Sharing the kinetic energy among the terms of the potential −0.25/r + r⁴

In the continuum in three dimensions, H = −∇² + V(r) (ħ = 1, mass ½), with V(r) = −0.25/r + r⁴. Bound the lowest level E for ℓ = 0, ℓ = 4 and ℓ = 6 by splitting H into two one-term problems. Errors, in brackets, are relative to the kinetic energy.

Bounds are rounded outwards (lower ones down, upper ones up), and the scaled levels ε are rounded down. Errors come from the printed numbers.

Give each term a share x of T = −∇². The lowest level of a sum is at least the sum of the lowest levels, which by scaling are 0.0625ε/x for −0.25/r and x^(2/3) ε for r⁴. Each ε is the level for coefficients of unit size. It depends on λ, where the centrifugal term is (λ² − ¼)/r². For −1/r, ε = −1/(1 + 2λ)². Validated node counts bound ε from below in the other cases. The best shares make ⟨T⟩ equal in the pieces' own ground states. Next, λ²/r² can have its own shares y, so that a piece's kinetic part is proportional to x(−d²/dr² − 1/(4r²)) + yλ²/r², and its own λ is λ√(y/x). The best y make the pieces agree on ⟨1/r²⟩ too. Moments are uncertified, as is a piece's slack, which is its energy in the true state minus its lowest level. Errors are measured from the middle of the true level's interval.

For ℓ = 0, λ = 0.5, and the true level has 3.44249 < E < 3.44250, ⟨T⟩ ≈ 2.60 and ⟨1/r²⟩ ≈ 3.25. With ε = −0.25 and 3.79967, equal shares give −0.031 + 2.394, or E ≥ 2.36 (42%), and ⟨T⟩ ≈ 0.0625 and 3.19. Shares 0.0775 and 0.9225 give −0.2016 + 3.6007, or E ≥ 3.399 (1.7%), with ⟨T⟩ ≈ 2.60 and 2.60, and ⟨1/r²⟩ ≈ 5.20 and 3.14. With both kinds of share:
term | x | y | own λ | ε | level | ⟨1/r²⟩ | share of slack
−0.25/r | 0.033 | 0.156 | 1.0871 | −0.0992484 | −0.1880 | 3.30 | 95%
r⁴ | 0.967 | 0.844 | 0.46712 | 3.69944 | 3.6176 | 3.29 | 5%
This sums to E ≥ 3.429 (0.52%), so y removes 69% of the error. The radial function exp(−½(r/b)²) has ⟨H⟩ ≈ 1.5/b² − 0.282095/b + 3.75b⁴. At b = 0.755 that is 2.6315 − 0.3736 + 1.2185, so E ≤ 3.477 (1.3%). The radial function exp(−½(r/b)^2.3) has ⟨H⟩ ≈ 1.87443/b² − 0.305094/b + 2.32226b⁴. At b = 0.849 that is 2.60048 − 0.35936 + 1.20654, so E ≤ 3.4477 (0.20%).

For ℓ = 4, λ = 4.5, and the true level has 19.128236 < E < 19.128237, ⟨T⟩ ≈ 12.9 and ⟨1/r²⟩ ≈ 0.503. With ε = −0.01 and 19.3012, equal shares give −0.001 + 12.16, or E ≥ 12.1 (54%), and ⟨T⟩ ≈ 0.00250 and 16.2. Shares 0.00696 and 0.99304 give −0.08980 + 19.21154, or E ≥ 19.1217 (0.051%), with ⟨T⟩ ≈ 12.9 and 12.9, and ⟨1/r²⟩ ≈ 0.573 and 0.503. With both kinds of share:
term | x | y | own λ | ε | level | ⟨1/r²⟩
−0.25/r | 0.0014 | 0.00813 | 10.844 | −0.00194268 | −0.086727 | 0.504
r⁴ | 0.9986 | 0.99187 | 4.4848 | 19.2327 | 19.214745 | 0.503
This sums to E ≥ 19.12801 (0.0018%), so y removes 97% of the error. The radial function r⁴ exp(−½(r/b)^2.4) has ⟨H⟩ ≈ 8.68004/b² − 0.142042/b + 14.14372b⁴. At b = 0.82 that is 12.90904 − 0.17322 + 6.39468, so E ≤ 19.1305 (0.018%).

For ℓ = 6, λ = 6.5, and the true level has 28.662789 < E < 28.662790, ⟨T⟩ ≈ 19.2 and ⟨1/r²⟩ ≈ 0.384. With ε = −1/196 and 28.8151, equal shares give −0.0006 + 18.15, or E ≥ 18.1 (55%), and ⟨T⟩ ≈ 0.00128 and 24.2. Shares 0.00407 and 0.99593 give −0.07835 + 28.73686, or E ≥ 28.6585 (0.022%), with ⟨T⟩ ≈ 19.3 and 19.2, and ⟨1/r²⟩ ≈ 0.423 and 0.384. With both kinds of share:
term | x | y | own λ | ε | level | ⟨1/r²⟩
−0.25/r | 0.00078 | 0.00455 | 15.699 | −0.000952718 | −0.076340 | 0.385
r⁴ | 0.99922 | 0.99545 | 6.4877 | 28.7539 | 28.738946 | 0.384
This sums to E ≥ 28.66260 (0.00099%), so y removes 96% of the error. The radial function r⁶ exp(−½(r/b)^2.4) has ⟨H⟩ ≈ 12.399681/b² − 0.12243/b + 23.05889b⁴. At b = 0.803 that is 19.23001 − 0.15247 + 9.58739, so E ≤ 28.6650 (0.012%).